Bazley's bounds for two particles on a 4-sphere, with dipolar repulsion

Two spin-½ fermions on the surface of a 4-sphere in ℝ⁵ have H = −½(∇₁² + ∇₂²) + V, with V = 5/r³ along the chord r, for unit radius. E is the second level of symmetry ³D°, whose states are functions of r times (x₁y₂ − x₂y₁)(z₁ + z₂) + (x₁z₂ − x₂z₁)(y₁ + y₂).

Bounds are rounded outwards (lower ones down, upper ones up). Gaps come from the printed numbers.

Write the state as f(r) times the free state with orbital momenta 1 and 2. On f, H = 7 + K + V, and means ⟨…⟩ have the weight r⁵(4 − r²)³ on [0, 2]. Here Krᵏ = ¼k(k + 12) rᵏ − k(k + 4) rᵏ⁻², so Kr² = −12 + 7r² and Kr⁴ = −32r² + 16r⁴. ⟨Krᵏ⟩ = 0 and ⟨r⟩ = 1280/1001 give ⟨r⁻³⟩ = 16/21, ⟨r⁻¹⟩ = 64/77, ⟨r²⟩ = 12/7, ⟨r³⟩ = 1024/429, ⟨r⁴⟩ = 24/7, ⟨r⁵⟩ = 12288/2431, ⟨r⁶⟩ = 160/21, ⟨r⁷⟩ = 49152/4199, ⟨r⁸⟩ = 128/7, ⟨r⁹⟩ = 65536/2261 and ⟨r¹¹⟩ = 3932160/52003.

K has eigenfunctions f₀ = 1, f₁ = 1 − (7/12)r² and f₂ = 1 − (4/3)r² + (3/8)r⁴, at 0, 7 and 16, and ⟨f₁²⟩ = ⟨1 − (7/6)r² + (49/144)r⁴⟩ = 1 − 2 + 7/6 = 1/6 and ⟨f₂²⟩ = ⟨1 − (8/3)r² + (91/36)r⁴ − r⁶ + (9/64)r⁸⟩ = 1 − 32/7 + 26/3 − 160/21 + 18/7 = 1/21. If P projects on the first n, Schwarz's inequality gives Bazley's V ≥ P(PV⁻¹P)⁻¹P. K plus this smaller operator is an n × n matrix with all other levels untouched, so its levels are lower bounds. V⁻¹ = r³/5 needs
⟨f₀|r³|f₀⟩ = ⟨r³⟩ = 1024/429
⟨f₀|r³|f₁⟩ = ⟨r³ − (7/12)r⁵⟩ = 1024/429 − 7168/2431 = −4096/7293
⟨f₁|r³|f₁⟩ = ⟨r³ − (7/6)r⁵ + (49/144)r⁷⟩ = 1024/429 − 14336/2431 + 50176/12597 = 65536/138567
⟨f₀|r³|f₂⟩ = ⟨r³ − (4/3)r⁵ + (3/8)r⁷⟩ = 1024/429 − 16384/2431 + 18432/4199 = 5120/138567
⟨f₁|r³|f₂⟩ = ⟨r³ − (23/12)r⁵ + (83/72)r⁷ − (7/32)r⁹⟩ = 1024/429 − 23552/2431 + 169984/12597 − 2048/323 = −20480/138567
⟨f₂|r³|f₂⟩ = ⟨r³ − (8/3)r⁵ + (91/36)r⁷ − r⁹ + (9/64)r¹¹⟩ = 1024/429 − 32768/2431 + 28672/969 − 65536/2261 + 552960/52003 = 3230720/22309287.
Normalized, V⁻¹ ≈ [[0.4774, −0.2751, 0.03386], [−0.2751, 0.5675, −0.3318], [0.03386, −0.3318, 0.6082]], which is inverted before rounding.
For n = 2, inverting and adding K gives [[2.9070, 1.4093], [1.4093, 9.4452]], with second eigenvalue 6.1761 + √(3.2691² + 1.4093²) ≈ 9.736 < 16, so E − 7 ≥ 9.736.
For n = 3, inverting and adding K gives [[3.278, 2.177, 1.005], [2.177, 11.032, 2.079], [1.005, 2.079, 18.722]], with second eigenvalue 10.944 < 27, so E − 7 ≥ 10.943.

From above, ⟨1/r³ − (7/12)/r⟩ = 16/21 − 16/33 = 64/231 and ⟨1/r³ − (7/6)/r + (49/144)r⟩ = 16/21 − 32/33 + 560/1287 = 2048/9009 give the Ritz matrix [[3.810, 3.393], [3.393, 13.820]], with second eigenvalue 8.815 + √(5.005² + 3.393²) ≈ 14.862. Here are the bounds on E − 7, with gaps relative to V's shift of this level, about 4.22.
n | lower | upper | gap
2 | 9.736 | 14.862 | 121%
3 | 10.943 | 11.338 | 9.4%
4 | 11.160 | 11.235 | 1.8%
8 | 11.21604 | 11.21630 | 0.0062%
16 | 11.216198 | 11.216223 | 0.00059%
32 | 11.216212087 | 11.216212131 | 1.0×10⁻⁶%
Inner projections and Rayleigh–Ritz on 16 powers of r, odd ones included (0.10 s), give 11.2162121240 ≤ E − 7 ≤ 11.2162121290. Altogether 18.2162121240 ≤ E ≤ 18.2162121290.